Bounds from closed walks for the Hubbard model on a branched chain with three sites per cell at n = 1

Spin-½ electrons move on an infinite one-dimensional lattice with sites A, B and C in each cell. Each cell's bonds, with the far end's cell offset in brackets, are of two types:
  α: C–C(1), with t = 1
  β: A–C, B–C, with t = 0.5
Coordination numbers are 1 for A and B, and 4 for C.

  H = −Σ_bonds t T_ij + Σ_sites U d_i,

with T_ij = Σ_σ (c†_iσ c_jσ + h.c.), n_i = n_i↑ + n_i↓ and d_i = n_i↑ n_i↓. Here U = 12. There is n = 1 electron per site, and e is the ground-state energy per site. What do closed walks prove about e and ⟨d⟩?

Bounds are rounded outwards (lower ones down, upper ones up). Gaps come from the printed bounds, as does the percentage after “at least”, which is rounded down.

The Langer–Mattis bound. The lattice is bipartite, so averaging over particle–hole conjugation makes every ⟨n_iσ⟩ = ½. Then b_iσ = (2n_i,−σ − 1)c_iσ has {b, b†} = 1 and ⟨{c, b†}⟩ = 0, so c and b obey Pauli's principle as two orbitals would. Since d = (c†b + b†c)/4 + n_σ/2, H is quadratic in them apart from U/4 per site, and a level ε of the hopping matrix gives the block [[ε, 1.5], [1.5, 0]] for each spin. Filling the negative levels gives
  e ≥ 3 − avg √(ε² + 9),
where avg is the mean over that matrix's spectrum. The Fermi sea in a staggered magnetic field ±Δ has ⟨d_i⟩ = ¼ − m_i², m_i being its staggered shift of ⟨n_i↑⟩. With |U|m² ≥ 2Δm − Δ²/|U|,
  e ≤ 3 + Δ²/12 − avg √(ε² + Δ²).

At wave number k the levels solve ε³ + (2 cos k)ε² − 0.5ε = 0. Let w count the walks of j steps to each site, weighted by the product of their t. Then Σw², averaged over the start, is M_2j = avg ε^2j.
  From A (and likewise B), by j:
    1: 0.5 on C. Σw² = 0.25.
    2: 0.5 on C(−1), C(1); 0.25 on A, B. Σw² = 0.625.
    3: 1.25 on C; 0.5 on C(−2), C(2); 0.25 on A(−1), B(−1), A(1), B(1). Σw² = 2.3125.
    4: 2 on C(−1), C(1); 0.625 on A, B; 0.5 on C(−3), C(3); 0.25 on A(−2), B(−2), A(2), B(2). Σw² = 9.53125.
    5: 4.625 on C; 2.75 on C(−2), C(2); 1 on A(−1), B(−1), A(1), B(1); 0.5 on C(−4), C(4); 0.25 on A(−3), B(−3), A(3), B(3). Σw² = 41.265625.
    6: 8.375 on C(−1), C(1); 3.5 on C(−3), C(3); 2.3125 on A, B; 1.375 on A(−2), B(−2), A(2), B(2); 0.5 on C(−5), C(5); 0.25 on A(−4), B(−4), A(4), B(4). Σw² = 23525/128.
  From C, by j:
    1: 1 on C(−1), C(1); 0.5 on A, B. Σw² = 2.5.
    2: 2.5 on C; 1 on C(−2), C(2); 0.5 on A(−1), B(−1), A(1), B(1). Σw² = 9.25.
    3: 4 on C(−1), C(1); 1.25 on A, B; 1 on C(−3), C(3); 0.5 on A(−2), B(−2), A(2), B(2). Σw² = 38.125.
    4: 9.25 on C; 5.5 on C(−2), C(2); 2 on A(−1), B(−1), A(1), B(1); 1 on C(−4), C(4); 0.5 on A(−3), B(−3), A(3), B(3). Σw² = 165.0625.
    5: 16.75 on C(−1), C(1); 7 on C(−3), C(3); 4.625 on A, B; 2.75 on A(−2), B(−2), A(2), B(2); 1 on C(−5), C(5); 0.5 on A(−4), B(−4), A(4), B(4). Σw² = 735.15625.
    6: 38.125 on C; 26.5 on C(−2), C(2); 8.5 on C(−4), C(4); 8.375 on A(−1), B(−1), A(1), B(1); 3.5 on A(−3), B(−3), A(3), B(3); 1 on C(−6), C(6); 0.5 on A(−5), B(−5), A(5), B(5). Σw² ≈ 3335.1.
So M_2 = (2 × 0.25 + 2.5)/3 = 1, M_4 = (2 × 0.625 + 9.25)/3 = 3.5, M_6 = (2 × 2.3125 + 38.125)/3 = 14.25, M_8 = (2 × 9.53125 + 165.0625)/3 = 61.375, M_10 = 272.5625 and M_12 ≈ 1234.2. Numbers marked ≈ are rounded from exact fractions, which the later steps use.

In x = ε², the square root has negative even derivatives and positive odd ones. So Gauss's quadrature overestimates its mean, and Radau's, with an extra node at x = 0, underestimates it.
  One Gauss node, at M_2: e ≥ 3 − √(1 + 9) ≥ −0.1623.
  One Radau node, at M_4/M_2 = 3.5 with weight M_2²/M_4 = 2/7, and Δ = 5.9: 3 + 3481/1200 − (5/7) × 5.9 − (2/7)√(3.5 + 34.81) gives e ≤ −0.0818.
More nodes are zeros of the orthogonal polynomials P_(j+1) = εP_j − a_j P_(j−1), with a_j = 1, 2.5, 0.8, 1.45, 135/116, 109/87. Each sum is of weight × square root, and its bound is certified from unrounded values.
  Gauss, to M_6: 10x² − 43x + 8 = 0 at 0.19488 and 4.10512; 0.79410 × 3.03231 + 0.20590 × 3.62010 ≈ 3.15334, so e ≥ −0.1534.
  Radau, to M_8, Δ = 5.9: 8x² − 46x + 47 = 0 at 1.32884 and 4.42116; 0.61702 × 5.90000 + 0.22417 × 6.01156 + 0.15881 × 6.26348 ≈ 5.98273, so e ≤ −0.0818.
  Gauss, to M_10: 58x³ − 401x² + 631x − 54 = 0 at 0.09074, 2.23750 and 4.58555; 0.71893 × 3.01509 + 0.15081 × 3.35224 + 0.13026 × 3.68586 ≈ 3.15331, so e ≥ −0.1534.
  Radau, to M_12, Δ = 5.9: 24x³ − 196x² + 434x − 199 = 0 at 0.61791, 2.86495 and 4.68380; 0.54774 × 5.90000 + 0.22111 × 5.95213 + 0.12057 × 6.13799 + 0.11058 × 6.28441 ≈ 5.98273, so e ≤ −0.0818.
Walks of 16, 24 or 32 steps give −0.1534 ≤ e ≤ −0.0818, in <0.1 s. By Radau's rule the lower formula is at most −0.1533.

Anderson's bound instead spreads one cell of H − μN over equivalent terms of an operator h on the sites A0 C0 A1 B1 C1 C2, numbered from 1, and takes its lowest level over all particle numbers. Sites are named by position, so B1 is site B of cell 1. The best weights, at μ = 6, round to
  h = −0.52 T_25 − 0.48 T_56 − 0.03 T_12 − 0.97(T_35 + T_45)/2 + 0.49 d_1 + 23.51(d_3 + d_4)/2 + 1.25 d_2 + 10.85 d_5 − 0.1 d_6 − 0.25 n_1 − 11.75(n_3 + n_4)/2 − 0.62 n_2 − 5.43 n_5 + 0.05 n_6.
With 0, 1, 2, … electrons the lowest levels are about 0.00, −6.40, −12.32, −17.40, −18.10, −18.348, −18.349, −18.348, −18.11, −17.40, −12.33, −6.40, 0.00. The proved minimum gives e ≥ [−18.3490 + 6 × 3]/3 ≥ −0.1164. A separate certificate, not shown, has less rounded coefficients, and its own minimum over all particle numbers gives −0.1163.
Below, U varies, and the best bounds' gap is relative to |upper bound|.
U | Langer–Mattis | cluster | upper bound | gap
3 | −0.3780 | −0.3595 | −0.2711 | 33%
6 | −0.2600 | −0.2243 | −0.1561 | 44%
12 | −0.1534 | −0.1163 | −0.0818 | 42%
24 | −0.0815 | −0.0566 | −0.0414 | 37%
48 | −0.0415 | −0.0276 | −0.0208 | 33%
The cluster is better in every row. At large U the two formulas tend to −2/|U| and −1/|U|.

At U = 12, a matrix-product state of bond dimension 100 improves the upper bound to −0.0997, so at least 25% of the gap between the two 32-step bounds lies on the upper side. Thus −0.1163 ≤ e ≤ −0.0997. The lower bound comes from the separate certificate for the cluster. Since e is concave in U with slope ⟨d⟩, the chord to U = 24 gives ⟨d⟩ ≥ (−0.0566 + 0.0997)/12 ≥ 0.003, and that to U = 6 gives ⟨d⟩ ≤ (−0.0997 + 0.2243)/6 ≤ 0.021. Uncertified, the lower formula's slope is 0.011, and the best trial state has 0.008.